Closed-form bounds for a 2×5 ladder in the Hubbard model

The 10 sites have one orbital each, and the 13 bonds are 1–2–3–4–5, 6–7–8–9–10, 1–6, 2–7, 3–8, 4–9 and 5–10. The Hamiltonian is H = −t Σ hᵢⱼ + U Σ nᵢ↑nᵢ↓, where hᵢⱼ = Σσ (c†ᵢσ cⱼσ + h.c.) hops along a bond. Here t = 1 and U = 8, so energies are in units of t.

We bracket E₀, the lowest energy of this finite lattice model with 10 electrons, from the bond graph and its spectrum. Working figures are rounded, while bounds come from interval arithmetic.

Bounds are rounded outwards (lower ones down, upper ones up), and working figures to the nearest. Gaps and percentages come from the printed bounds.

The graph is bipartite, with the five sites 1, 3, 5, 7 and 9 on one sublattice and five on the other, so by Lieb's theorem the ground state has spin 0. Its adjacency matrix A has two zero eigenvalues, and the others are ±x, where y = x² solves y⁴ − 13y³ + 48y² − 52y + 16 = 0. So x = 2.7321, 2, 1 and 0.7321. Dropping the repulsion gives E₀ ≥ −2Σx ≥ −12.929.

At half filling the repulsion equals 4Σ(nᵢ − 1)². Give each site all of its repulsion and half of each hop. Its d neighbours act as one orbital with hopping √d/2, so that star's lowest energy is 2 − √(4 + d). With four of degree 2 and six of degree 3, E₀ ≥ −4×0.4495 − 6×0.6458 = −5.6728.

Langer and Mattis's bound splits H − 20 by spin, into two copies of Tσ + 2Σsᵢ(nᵢσ − ½), where Tσ is one spin's hopping and sᵢ = 2nᵢ,−σ − 1 = ±1 is conserved. With s the diagonal matrix of those signs, each is at least −½tr√(A² + 4 − 2(As + sA)). Changing sign on one sublattice reverses only the last term, so by concavity it can be dropped:
E₀ ≥ 20 − tr√(A² + 4) ≈ 20 − 2(3.3859 + 2.8284 + 2.2361 + 2.1298) − 2×2 = −5.1604, and the certified bound is E₀ ≥ −5.161.

Counting closed walks avoids the eigenvalues. From tr A² = 26, Jensen's inequality gives E₀ ≥ 20 − 10√(13/5 + 4) ≥ −5.691. The graph has 13 bonds, 22 two-bond paths, 38 three-bond paths, six three-armed stars, four 4-cycles, 12 tailed 4-cycles and three 6-cycles, so tr A⁴ = 2×13 + 4×22 + 8×4 = 146 and tr A⁶ = 2×13 + 12×22 + 6×38 + 12×6 + 48×4 + 12×12 + 12×3 = 962. The Gauss rule with these moments of y = x² has nodes at the roots of 7y² − 52y + 33, 0.701 and 6.728, with weights 6.849 and 3.151. It can only overestimate √(y + 4), whose fourth derivative is negative, so E₀ ≥ −5.171, which recovers 98% of the 0.530 that Jensen lost.

For upper bounds, let the two spins fill the negative levels of −A with opposite staggered potentials ±Δ. At Δ = 3.7, with ω = √(x² + Δ²), each eigenvalue ±x contributes −x²/ω to the hopping energy and Δ/ω to the total staggered moment.

x | eigenvalues | ω | x²/ω | Δ/ω
2.7321 | 2 | 4.5994 | 1.6229 | 0.8045
2.0000 | 2 | 4.2059 | 0.9510 | 0.8797
1.0000 | 2 | 3.8328 | 0.2609 | 0.9654
0.7321 | 2 | 3.7717 | 0.1421 | 0.9810
0.0000 | 2 | 3.7000 | 0.0000 | 1.0000

The hopping energy is −5.9538, and the moment per site is m = 0.92612. Each site's double occupancy is (1 − mᵢ²)/4, and uneven moments only lower the total, so this spin-density wave's repulsion is at most 20(1 − m²) ≈ 2.8460, and E₀ ≤ −3.107. A self-consistent unrestricted determinant reaches −3.110, with |n↑ − n↓| = 0.94 (1, 5, 6, 10) and 0.92 (2, 3, 4, 7, 8, 9) on the sites in brackets.

A product of singlets puts the two-electron ground state on 1–6, 2–7, 3–8, 4–9 and 5–10 (4 − √20 = −0.4721 each). The other eight bonds average to zero, so E₀ ≤ −2.360.

With the unrestricted determinant, −5.161 ≤ E₀ ≤ −3.110, a gap of 66% of that state's binding energy from separate sites. The ground state is also a trial state at any other U′, with energy E₀ + (U′ − 8)D, where D = Σ⟨nᵢ↑nᵢ↓⟩. Langer and Mattis's bound is −8.535 at U′ = 3 and −1.871 at U′ = 27, so (−1.871 + 3.110)/19 ≤ D ≤ (−3.110 + 8.535)/5. The mean double occupancy D/10 therefore lies between 0.006 and 0.109.